Shooting with a truncated series for a quadratic-plus-sextic potential in three dimensions

(a) A particle in three dimensions has H = −∇² + V with V = r⁶ + 4r² (ħ²/2m = 1). E₀ is its lowest energy. Enclose E₀ with a few terms of a Taylor series.
(b) As in (a), with V = 2r⁶ + 4r².
(c) As in (a), with V = 4r⁶ + 4r².

Bounds are rounded outwards (lower ones down, upper ones up). Gaps and percentages come from the rounded numbers as printed.

(a) The ground state has no node, so work among radial states. Here ∇²ψ = ψ″ + 2ψ′/r, with weight r².

Solve (H − E)Pφ = 0 by a series P = Σcₙrⁿ with c₀ = 1, and cut it off, leaving (H − E)Pφ = Rφ. If P > 0 and R ≥ 0, Barta's inequality gives E₀ ≥ E. If R ≤ 0 up to a first zero of P, then Pφ cut off there is a trial state, and E₀ ≤ E.

With E = 13/2 and φ = e^(−7r²/4), n(n + 1)cₙ = (7n − 10)cₙ₋₂ − (33/4)cₙ₋₄ + cₙ₋₈. So c₂ = 4/6 = 2/3 and c₄ = (12 − 33/4)/20 = 3/16. Stopping there,
  P = 3r⁴/16 + 2r²/3 + 1 > 0
  R = 3r¹⁰/16 + 2r⁸/3 − 35r⁶/64 + r⁴/2 = r⁴(r² − 2/3)²(3r²/16 + 11/12) + 341r⁶/576 + 5r⁴/54 ≥ 0
so E₀ ≥ 13/2 = 6.5.

With E = 36/5 and φ = e^(−3r²/4), n(n + 1)cₙ = (3n − 87/10)cₙ₋₂ + (7/4)cₙ₋₄ + cₙ₋₈. So c₂ = (−27/10)/6 = −9/20 and c₄ = (−297/200 + 7/4)/20 = 53/4000. Stopping there,
  P(2) = 1 − 9/5 + 53/250 < 0
  −R = −53r¹⁰/4000 + 9r⁸/20 − 16371r⁶/16000 + 26571r⁴/40000 = r⁴(r² − 5/4)²(667/1600 − 53r²/4000) + 2541r⁶/64000 + 8261r⁴/640000 ≥ 0 up to r = 2
so E₀ ≤ 36/5 = 7.2.

So 6.50 ≤ E₀ ≤ 7.20, a gap of 10% of the zero-point energy. Numerically (uncertified) E₀ ≈ 6.878. On the same scale the lower bound misses it by 5.5%, and the upper by 4.7%.

(b) With E = 13/2 and φ = e^(−7r²/4), n(n + 1)cₙ = (7n − 10)cₙ₋₂ − (33/4)cₙ₋₄ + 2cₙ₋₈. So c₂ = 4/6 = 2/3 and c₄ = (12 − 33/4)/20 = 3/16. Stopping there,
  P = 3r⁴/16 + 2r²/3 + 1 > 0
  R = 3r¹⁰/8 + 4r⁸/3 + 29r⁶/64 + r⁴/2 ≥ 0
so E₀ ≥ 13/2 = 6.5.

With E = 7 and φ = e^(−r²), n(n + 1)cₙ = (4n − 9)cₙ₋₂ + 2cₙ₋₈. So c₂ = (−1)/6 = −1/6, c₄ = (−7/6)/20 = −7/120, c₆ = (−7/8)/42 = −1/48 and c₈ = (−23/48 + 2)/72 = 73/3456. Stopping there,
  P = 73r⁸/3456 − r⁶/48 − 7r⁴/120 − r²/6 + 1 = (r² − 5/2)²(73r⁴/3456 + 293r²/3456 + 4/25) + 8473r⁴/115200 + 7151r²/69120 > 0
  R = 73r¹⁴/1728 − r¹²/24 − 7r¹⁰/60 + 1111r⁸/3456 = r⁸(r² − 2)²(73r²/1728 + 1111/13824) + 649r¹²/13824 + 619r¹⁰/17280 ≥ 0
so E₀ ≥ 7.

With E = 23/3 and φ = e^(−3r²/2), n(n + 1)cₙ = (6n − 32/3)cₙ₋₂ − 5cₙ₋₄ + 2cₙ₋₈. So c₂ = (4/3)/6 = 2/9, c₄ = (80/27 − 5)/20 = −11/108 and c₆ = (−209/81 − 10/9)/42 = −299/3402. Stopping there,
  P(2) = 1 + 8/9 − 44/27 − 9568/1701 < 0
  −R = 299r¹²/1701 + 11r¹⁰/54 − 3007r⁸/3402 + 2251r⁶/2916 = r⁶(r² − 1)²(299r²/1701 + 1889/3402) + 173r⁸/3402 + 4423r⁶/20412 ≥ 0 up to r = 2
so E₀ ≤ 23/3 < 7.67.

So 7.00 ≤ E₀ ≤ 7.67, a gap of 9.1% of the zero-point energy. Numerically (uncertified) E₀ ≈ 7.368. On the same scale the lower bounds 6.50 and 7.00 miss it by 12% and 5.0%, and the upper by 4.1%.

(c) With E = 7 and φ = e^(−2r²), n(n + 1)cₙ = (8n − 11)cₙ₋₂ − 12cₙ₋₄ + 4cₙ₋₈. So c₂ = 5/6 and c₄ = (35/2 − 12)/20 = 11/40. Stopping there,
  P = 11r⁴/40 + 5r²/6 + 1 > 0
  R = 11r¹⁰/10 + 10r⁸/3 + 7r⁶/10 + 7r⁴/40 ≥ 0
so E₀ ≥ 7.

With E = 25/3 and φ = e^(−2r²), n(n + 1)cₙ = (8n − 37/3)cₙ₋₂ − 12cₙ₋₄ + 4cₙ₋₈. So c₂ = (11/3)/6 = 11/18, c₄ = (649/54 − 12)/20 = 1/1080 and c₆ = (107/3240 − 22/3)/42 = −3379/19440. Stopping there,
  P(2) = 1 + 22/9 + 2/135 − 13516/1215 < 0
  −R = 3379r¹²/4860 − r¹⁰/270 − 7339r⁸/1620 + 291113r⁶/58320 = r⁶(r² − 3/2)²(3379r²/4860 + 3373/1620) + 983r⁸/6480 + 895r⁶/2916 ≥ 0 up to r = 2
so E₀ ≤ 25/3 < 8.34.

So 7.00 ≤ E₀ ≤ 8.34, a gap of 17% of the zero-point energy. Numerically (uncertified) E₀ ≈ 8.040. On the same scale the lower bound misses it by 13%, and the upper by 3.7%.